Eleven spin-½ electrons on Haldane's sphere at 2l = 11 with V₀, V₁ and V₂ repulsion, total spin 1/2

N = 11 spin-½ electrons share the 12 orbitals of one Landau level on a sphere, a finite shell with l = 11/2. That is one flux quantum above the value 2l = N − 1 of the ferromagnetic ν = 1 state. With n_m the number of pairs of angular momentum 2l − m (spin triplets for odd m, singlets otherwise), and Haldane's pseudopotentials V_m as coefficients,
H = n₀ + 0.4 n₁ + 0.1 n₂.
Bound the lowest energy E with total spin S = 1/2.

After allowing for any numerical error, bounds are rounded outwards (lower ones down, upper ones up), and the certificate's constant down. Gaps come from the printed numbers.

The 12 numbers n_m ≥ 0 sum to 55, of which S(S + 1)/2 + 3N(N − 2)/8 = 75/2 are triplets. Spread evenly over the pair states they give 10.359, the mean energy of all 339,768 states with S = S_z = 1/2. The best S = 1/2 vector in 32,583 occupation states (5 s) gives E ≤ 6.656. Gaps to the upper bound are given as shares of the 3.703 gained below that mean.

Minimizing ⟨H⟩ over mean n_m, under conditions that every state obeys, bounds E from below. The rank-k density multipole has the square G_k = 11 + 2 Σ R_k(m) n_m ≥ 0, where the 6j symbol in R_k(m) = 12(−1)^m{11/2 11/2 11−m; 11/2 11/2 k} makes it a polynomial in x = (11 − m)(12 − m)/71.5 − 1: R₁ = x, R₂ = (429 x² + 6 x − 143)/280. The spin density gives G′_k = 33 + 2 (Σ_triplet − 3 Σ_singlet) R_k n_m ≥ 0.
The G_k with k ≤ 1 leave the bound at the trivial 0.
With G₁ and G₂ alone, the minimum 3.427 has n₁ ≈ 4.19, n₂ = 17.5, n₃ ≈ 20.87 and n₁₁ ≈ 12.43, where R₂ ≈ −0.055, −0.403, −0.510, 1.000 and G₁ = G₂ = 0.
With G₁, …, G₃ alone, the minimum 5.939 has n₀ ≈ 1.60, n₁ ≈ 6.87, n₂ ≈ 15.90, n₃ ≈ 10.16 and n₇ ≈ 20.46, where R₃ ≈ 0.363, −0.429, −0.393, −0.049, 0.176 and G₁ = G₂ = G₃ = 0.
With G₁, …, G₄ alone, the minimum 5.962 has n₀ ≈ 1.94, n₁ ≈ 6.16, n₂ ≈ 15.56, n₃ ≈ 11.28, n₇ ≈ 19.44 and n₉ ≈ 0.615, where R₄ ≈ 0.181, −0.478, 0.055, 0.395, −0.432, 0.269 and G₁ = G₂ = G₃ = G₄ = 0.
With G₁, …, G₈ alone, the minimum 5.984 has n₀ ≈ 1.86, n₁ ≈ 6.40, n₂ ≈ 15.64, n₃ ≈ 10.59, n₅ ≈ 1.03, n₇ ≈ 18.52 and n₉ ≈ 0.952, where R₇ ≈ 0.007, −0.060, 0.223, −0.394, 0.249, −0.276, 0.443 and G₁ = G₂ = G₃ = G₄ = G₇ = 0.
Each row gives the bound, and the multipole that its minimum violates most (relative to its constant term), both from unrounded n_m.
conditions | E ≥ | gap | worst multipole | time
G_k, k ≤ 1 | 0.000 | 180% | G₂ = −40 | <1 ms
G_k, k ≤ 2 | 3.427 | 87% | G₃ = −33 | <1 ms
G_k, k ≤ 3 | 5.939 | 19% | G₁₀ = −8.8 | 1 ms
G_k, k ≤ 4 | 5.962 | 19% | G₁₀ = −7.9 | 1 ms
G_k, k ≤ 5 | 5.962 | 19% | G₁₀ = −7.9 | 2 ms
G_k, k ≤ 6 | 5.962 | 19% | G₁₀ = −7.9 | 2 ms
G_k, k ≤ 8 | 5.984 | 18% | G′₁ = −23 | 3 ms
G_k, k ≤ 10 | 6.051 | 16% | G′₇ = −6.1 | 3 ms
all G_k, G′_k | 6.080 | 16% | all ≥ 0 | 6 ms

A rounded certificate for the full linear program subtracts
0.2585 G₁ + 0.2176 G₂ + 0.094 G₃ + 0.0057 G₄ + 0.0046 G₇ + 0.0038 G′₆ + 0.0065 G′₇ + 0.004 (triplets − 75/2)
from H, leaving the constant −6.57430 and pair energies ≥ 0.22990. So E ≥ 55·0.22990 − 6.57430 ≥ 6.070. The best trial state's excess of 0.586 over that sits, by unrounded values, in G′₇ (21%), G₂ (17%), G₃ (17%), n₄ (15%), G′₆ (13%) and n₁₀ (7%), with the other 10% in smaller terms. The unrounded certificate, which isn't printed, proves the stronger 6.080.

For cubic O, O†O + OO† has no three-body part, so it constrains the n_m too. Its positivity for O = a†a†a† (T1: 28 blocks up to 4×4, 40 ms) gives 6.461 (gap 5.3%). Adding O = a†a†a (T2: 33 blocks up to 12×12, 0.1 s) gives 6.609 (gap 1.3%). In all, 6.609 ≤ E ≤ 6.656, with the lower bound from the run with T2, whose own certificate isn't printed.

The mean n_m for m ≤ 9 at each optimum, and the structure factor from all the unrounded n_m (uncertified):
m | x | spread evenly | linear program | + T1, T2 | best trial
0 | 0.85 | 5.16 | 1.21 | 0.23 | 0.04
1 | 0.54 | 11.93 | 9.44 | 15.13 | 15.73
2 | 0.26 | 4.26 | 10.96 | 3.31 | 3.28
3 | 0.01 | 9.66 | 12.69 | 11.12 | 10.16
4 | −0.22 | 3.37 | 0 | 4.25 | 4.62
5 | −0.41 | 7.39 | 1.93 | 6.03 | 6.20
6 | −0.58 | 2.47 | 2.12 | 4.43 | 4.55
7 | −0.72 | 5.11 | 12.67 | 3.26 | 3.48
8 | −0.83 | 1.57 | 3.21 | 3.59 | 3.42
9 | −0.92 | 2.84 | 0.77 | 1.65 | 1.64
G_k/11 for k = 1, …, 11, linear program: 0, 0, 0, 0, 2.63, 0.58, 0, 1.29, 0.56, 0.18, 0.73.
+ T1, T2: 0.00, 0.04, 0.07, 0.31, 0.34, 0.33, 0.42, 0.55, 0.75, 0.97, 1.19.
Best trial: 0.002, 0.04, 0.10, 0.17, 0.26, 0.36, 0.48, 0.62, 0.78, 0.96, 1.16.

The same conditions, spin by spin:
S | E ≥ | E ≤
1/2 | 6.609 | 6.656
3/2 | 6.593 | 6.668
5/2 | 6.567 | 6.691
7/2 | 6.536 | 6.731
9/2 | 6.517 | 6.807
11/2 | 6.592 | 7.001
No spin is excluded for the ground state. A Zeeman term −B S_z forces S = 11/2 when B > 0.484.